Cutting an acyclic C₁₁H₁₃ radical into fragments: lower bounds in the extended Hubbard model

The molecule is C₁₁H₁₃, with the SMILES [CH2]C(=C)C=CC(=C)C(=C)C=C. Its 11 carbons, numbered in that order, have one π orbital each, and the 10 bonds are 1–2–3, 4–5–6–7, 8–9, 10–11, 2–4, 6–8 and 8–10. The Hamiltonian is H = −t Σ hᵢⱼ + U Σ nᵢ↑nᵢ↓ + V Σ (nᵢ − 1)(nⱼ − 1), where hᵢⱼ = Σσ (c†ᵢσ cⱼσ + h.c.) hops along a bond. Here t = 1, U = 6 and V = 1.5 on the bonds, so energies are in units of t.

We bound E₀, the lowest energy of this finite lattice model with 11 π electrons, using interacting pieces of at most six atoms.

Bounds are rounded outwards (lower ones down, upper ones up). Gaps and percentages come from the printed numbers.

From above, the best determinant found gives −4.121 and a Lanczos vector of spin 1/2 over 213,444 determinants gives E₀ ≤ −5.172, with a hopping energy of −8.89. For a lower bound, put xᵢ = nᵢ − 1 and qᵢ = xᵢ²/2. Since Σxᵢ = 0, the on-site terms equal 6Σqᵢ. If H is cut into pieces, E₀ is at least the sum of their lowest eigenvalues, each taken over all electron numbers N and spins S (Anderson's bound).

Start with the stars (an atom and its neighbours). A piece that lies inside a larger one is dropped. Each term is shared equally among those of the six pieces that contain it.

piece | how many | N, S | energy ≥
−(h₁₂ + h₂₃) − (1/2)h₂₄ + 6(q₁ + q₃) + 3q₂ + 2q₄ + (3/2)(x₁x₂ + x₂x₃) + (3/4)x₂x₄ | 1 | 4, 1 | −1.5736
−(1/2)(h₂₄ + h₄₅) + 3q₂ + 2(q₄ + q₅) + (3/4)(x₂x₄ + x₄x₅) | 1 | 3, 1/2 | −0.7352
−(1/2)(h₄₅ + h₅₆) + 2(q₄ + q₅ + q₆) + (3/4)(x₄x₅ + x₅x₆) | 1 | 3, 1/2 | −0.8011
−(1/2)(h₅₆ + h₆₈) − h₆₇ + 2(q₅ + q₆ + q₈) + 6q₇ + (3/4)(x₅x₆ + x₆x₈) + (3/2)x₆x₇ | 1 | 4, 1 | −1.4162
−(1/2)(h₆₈ + h₈,₁₀) − h₈₉ + 2(q₆ + q₈) + 6q₉ + 3q₁₀ + (3/4)(x₆x₈ + x₈x₁₀) + (3/2)x₈x₉ | 1 | 4, 1 | −1.3831
−(1/2)h₈,₁₀ − h₁₀,₁₁ + 2q₈ + 3q₁₀ + 6q₁₁ + (3/4)x₈x₁₀ + (3/2)x₁₀x₁₁ | 1 | 3, 1/2 | −1.1291

So E₀ ≥ −1.5736 − 0.7352 − 0.8011 − 1.4162 − 1.3831 − 1.1291 = −7.0383. The pieces' ground states disagree: ⟨h₅₆⟩ is 0.71 in {5, 6, 7, 8} but 1.21 in {4, 5, 6} (the symmetry-averaged trial state has 0.62), and ⟨q₈⟩ is 0.031 in {8, 10, 11} but 0.149 in {6, 8, 9, 10} (the trial state has 0.099). Moving a little of a term to the piece where it contributes the higher energy raises the sum.

The next table tunes the shares, then adds a free-electron piece that spans the whole graph (its minimum is −Σ|one-electron levels|), and then lets overlapping pieces trade terms Sᵢ·Sⱼ, xᵢxⱼ and longer hops that cancel in the sum.

pieces | how many | atoms in each | equal | tuned | free piece | trades | gap/hopping energy | seconds
bonds | 10 | 2 | −13.271 | −12.932 | −9.991 | −9.991 | 54% | 1.3
stars | 6 | 3–4 | −7.039 | −5.596 | −5.596 | −5.593 | 4.7% | 1.8
connected triples | 12 | 3 | −8.247 | −6.869 | −6.869 | −6.856 | 19% | 1.9
connected sets of four | 14 | 4 | −7.807 | −5.545 | −5.545 | −5.460 | 3.2% | 8.3
bonds with all their neighbours | 5 | 4–6 | −6.686 | −5.328 | −5.328 | −5.318 | 1.6% | 13

For the bonds with all their neighbours, the three steps remove 90%, 0% and 1% of the equal shares' gap.

Here is a whole certificate on the bonds with all their neighbours, with the shares from the column “tuned” rounded. Two pieces are left with no terms. A piece's slack is its mean in the trial state less its bound.

piece | copies | N, S | energy ≥ | slack
−(h₁₂ + h₂₃ + h₂₄) − 0.5h₄₅ + 6(q₁ + q₂ + q₃) + 5.5q₄ − 0.5q₅ + 1.5(x₁x₂ + x₂x₃ + x₂x₄) + 0.4x₄x₅ | 1 | 5, 1/2 | −1.840 | 0.048
−0.5(h₄₅ + h₆₈) − (h₅₆ + h₆₇) + 0.5q₄ + 6.5q₅ + 6.1q₆ + 6q₇ − 0.1q₈ + 1.1x₄x₅ + 1.5(x₅x₆ + x₆x₇) + 0.7x₆x₈ | 1 | 5, 1/2 | −1.575 | 0.095
−0.5h₆₈ − (h₈₉ + h₈,₁₀ + h₁₀,₁₁) − 0.1q₆ + 6.1q₈ + 6(q₉ + q₁₀ + q₁₁) + 0.8x₆x₈ + 1.5(x₈x₉ + x₈x₁₀ + x₁₀x₁₁) | 1 | 4, 0 or 6, 0 | −1.925 | 0.024

So E₀ ≥ −1.840 − 1.575 − 1.925 = −5.340. The slacks add up to 0.167, which is this certificate's gap up to rounding, and 57% of that lies in the piece on {4, 5, 6, 7, 8}. The best entry in the table of all the cuts gives −5.318 ≤ E₀ ≤ −5.172.